Three electrons in a double well, in one dimension

Three electrons (ħ = m = 1) move in the continuum on the whole line, in the potential v(x) = −4 exp(−(x + 1.25)²) − 4 exp(−(x − 1.25)²). They have the softened Coulomb repulsion w(r) = 1/√(r² + 0.0625). E is the lowest doublet.

Bounds, including those on v and orbital energies, are rounded outwards (lower ones down, upper ones up). Gaps come from the printed numbers.

Cutting the line at ±7 with Neumann conditions can only lower E, and v ≥ −0.001 outside. With one, two or three electrons out there, their repulsion dropped and the rest bounded as below, the energy is at least −5.228 − 0.001 = −5.229, −2.927 − 2 × 0.001 = −2.929 or −3 × 0.001 = −0.003. So a lower bound for |x| < 7 holds on the whole line, up to −5.229.

Inside the cuts, orbitals 1 to 7 have energies of at least −2.927, −2.731, −1.165, −0.466, 0.028, 0.065, 0.276. Dropping w gives E ≥ −2 × 2.927 − 2.731 = −8.585.

A preliminary trial state gives E ≤ −5.82. Bazley's inequality w ≥ P[P(w + c)⁻¹P]⁻¹P − c holds for any projection P and shift c > 0. If P keeps the orbital products with energy under the cutoff −5.82 + 3c, all others stay at or above −5.82, and a finite matrix gives the bound. Projected singly, the pairs in the orbitals (1,1,2), even or odd under exchange, would trade means for harmonic means:
pair | number | ⟨w⟩ | 1/⟨1/(w + 0.15)⟩ − 0.15
(1,1) even | 1 | 1.270 | 0.742
(1,2) odd | 1.5 | 1.258 − 0.795 ≈ 0.463 | 0.422
(1,2) even | 0.5 | 1.258 + 0.795 ≈ 2.053 | 1.534
First order is about −8.585 + 1.270 + 1.5 × 0.463 + 0.5 × 2.053 ≈ −5.594. The cutoff −5.37 keeps 21 doublets and gives −6.087. The best trial state's main configurations in the first eight orbitals have these uncertified weights.
orbitals | energy | in that matrix's lowest state | in the best trial state (hard-wall orbitals)
(1,1,2) | −2 × 2.927 − 2.731 = −8.585 | 0.9681 | 0.9143
(1,1,4) | −2 × 2.927 − 0.466 = −6.320 | 0.0100 | 0.0183
(1,2,3) | −2.927 − 2.731 − 1.165 = −6.823 | 0.0148 | 0.0178
(2,3,3) | −2.731 − 2 × 1.165 = −5.061 | left out | 0.0103
(1,2,5) | −2.927 − 2.731 + 0.028 = −5.630 | 0.0015 | 0.0092
(1,2,7) | −2.927 − 2.731 + 0.276 = −5.382 | 0.0038 | 0.0083
(1,3,4) | −2.927 − 1.165 − 0.466 = −4.558 | left out | 0.0060
all others | – | 0.0018 | 0.0158

Rayleigh–Ritz with walls at ±7 gives upper bounds, and gaps are relative to w's effect, 2.74.
c | cutoff | Neumann states | lower | upper | gap | time
0.15 | −5.37 | 21 | −6.09 | −5.70 | 14% | 30 ms
0.7 | −3.72 | 55 | −5.97 | −5.80 | 6.2% | 40 ms
1.5 | −1.32 | 195 | −5.905 | −5.835 | 2.6% | 60 ms
3 | 3.18 | 801 | −5.874 | −5.846 | 1.0% | 0.37 s
So −5.874 ≤ E ≤ −5.846. Removing electrons in turn (the least spin is lowest, by Lieb–Mattis) leaves two electrons in [−5.22727, −5.22725], costing 0.61873 to 0.64675, then one electron in [−2.92655, −2.92654], costing 2.30070 to 2.30073.

Other repulsions give:
w | E
0.1/√(r² + 0.0625) | [−8.2884, −8.2873]
0.25/√(r² + 0.0625) | [−7.8566, −7.8512]
0.5/√(r² + 0.0625) | [−7.164, −7.149]
1.5/√(r² + 0.0625) | [−5.01, −4.67]